The scattering length of the potential e^(−r) + 2e^(−3r/2) in the s wave, bounded by its Born series

In the continuum in three dimensions, H = −∇² + g v(r) (ħ = 1, mass ½), with v(r) = e^(−r) + 2e^(−3r/2). At zero energy and ℓ = 0 the radial function R approaches 1 − a/r. How tightly do N Born terms confine a at g = 20 and g = −0.61, and what changes with v multiplied by e^(−r)?

Bounds are rounded outwards (lower ones down, upper ones up), as is the limit on the eigenvalues x, but coefficients in formulas go to the nearest. Percentages, except shares of μ, come from the printed numbers.

Expand r R = Σ(−g)ⁿfₙ from the free solution f₀ = r. Later orders are bounded and solve −fₙ₊₁″ = v fₙ with fₙ₊₁(0) = 0. Then a = m₀g − m₁g² + m₂g³ − …, with mₙ = fₙ₊₁(∞).

v f₀ = r e^(−r) + 2r e^(−3r/2)
f₁ = 86/27 − (2 + r)e^(−r) − (32/27 + 8r/9)e^(−3r/2)
m₀ = 86/27 ≈ 3.185185
v f₁ = 86e^(−r)/27 + 172e^(−3r/2)/27 − (2 + r)e^(−2r) − (140/27 + 26r/9)e^(−5r/2) − (64/27 + 16r/9)e^(−3r)
f₂ = 446147/121500 − 86e^(−r)/27 − 688e^(−3r/2)/243 + (3/4 + r/4)e^(−2r) + (4048/3375 + 104r/225)e^(−5r/2) + (32/81 + 16r/81)e^(−3r)
m₁ = 446147/121500 ≈ 3.671992
m₂ ≈ 4.662717, m₃ ≈ 6.003967, m₄ ≈ 7.750090, m₅ ≈ 10.00867, m₆ ≈ 12.92660

These are moments of a positive measure μ on the eigenvalues x of the Birman–Schwinger kernel K = √v (−∇²)⁻¹ √v, and a = ∫ g dμ/(1 + gx). Here Tr K = 17/9 ≈ 1.8889 and Tr K² = 7081/4050 ≈ 1.7484, which exceeds each x², so 0 < x < 1/0.75. For g > −0.75, Jensen's inequality for dμ shows that (86g/27)/(1 + 446147g/387000) is below a for repulsion and above it for attraction. For x dμ it gives a ≤ 86g/27 − (446147g²/121500)/(1 + 1.26981g). For (1 − 0.75x)dμ, whose mean is (m₁ − 0.75m₂)/(m₀ − 0.75m₁) ≈ 0.405745, it gives a ≥ 0.619803g/(1 + 0.405745g) + 2.56538g/(1 + 4g/3). With m₀m₂ − m₁² ≈ 1.3681, m₀m₃ − m₁m₂ ≈ 2.0023 and m₁m₃ − m₂² ≈ 0.30559, the two-point Gauss rule sharpens the first formula to (86g/27 + 0.989718g²)/(1 + 1.46356g + 0.223366g²). Decimals are shown rounded, while these formulas, the Born sums and the bounds use unrounded ones. The tables use such rules for N moments, fixing nodes at the ends of the range as needed (Radau, Lobatto), and gaps are relative to a as found by direct integration.

At g = 20 the series diverges, its radius being below m₀/m₁ ≈ 0.8674:
N | Born sum | lower | upper | gap
1 | 63.70 | 2.30 | 63.8 | 1440%
2 | −1405 | 2.64 | 10.62 | 187%
3 | 35900 | 3.21 | 8.06 | 114%
4 | −924700 | 3.84 | 7.12 | 77%
5 | 2.388×10⁷ | 3.88 | 4.65 | 18%
6 | −6.167×10⁸ | 4.204 | 4.61 | 9.5%
7 | 1.593×10¹⁰ | 4.208 | 4.299 | 2.1%
Direct integration (uncertified) gives 4.268, so the upper bound has 87% of the slack at N = 4.

At g = −0.61 the sector has no bound state, since 0.61 < 0.75:
N | Born sum | lower | upper | gap
1 | −1.943 | −10.41 | −1.94 | 102%
2 | −3.309 | −9.27 | −6.54 | 33%
3 | −4.368 | −8.89 | −8.00 | 11%
4 | −5.199 | −8.63 | −8.272 | 4.3%
5 | −5.854 | −8.324 | −8.28360 | 0.49%
6 | −6.369 | −8.2864 | −8.284141 | 0.027%
7 | −6.775 | −8.284197 | −8.28415202 | 0.00054%
Direct integration (uncertified) gives −8.28415229, so the four-term sum misses by 37% and the Gauss rule by 0.15%.

With v multiplied by e^(−r):
v f₀ = r e^(−2r) + 2r e^(−5r/2)
f₁ = 253/500 − (1/4 + r/4)e^(−2r) − (32/125 + 8r/25)e^(−5r/2)
m₀ = 253/500 = 0.506
v f₁ = 253e^(−2r)/500 + 253e^(−5r/2)/250 − (1/4 + r/4)e^(−4r) − (189/250 + 41r/50)e^(−9r/2) − (64/125 + 16r/25)e^(−5r)
f₂ = 10435309/58320000 − 253e^(−2r)/2000 − 506e^(−5r/2)/3125 + (3/128 + r/64)e^(−4r) + (5042/91125 + 82r/2025)e^(−9r/2) + (96/3125 + 16r/625)e^(−5r)
m₁ = 10435309/58320000 ≈ 0.1789319
m₂ ≈ 0.06922056, m₃ ≈ 0.02712216
Now Tr K = 57/100 = 0.57 and Tr K² = 261569/1620000 ≈ 0.16146, so 0 < x < 1/2.4. For g > −2.4, 0.127886g/(1 + 0.167215g) + 0.378114g/(1 + 5g/12) ≤ a ≤ 253g/500 − 0.178932g²/(1 + 0.386854g). At g = 20 that is 1.39 ≤ a ≤ 1.93, around the integrated 1.614, a gap of 33% instead of 114%. The Gauss rule (253g/500 + 0.0460785g²)/(1 + 0.444685g + 0.0204500g²) gives a ≥ 1.579. Numerically, the largest x is 1/2.545 instead of 1/0.7743, and its share of μ 88% instead of 87%.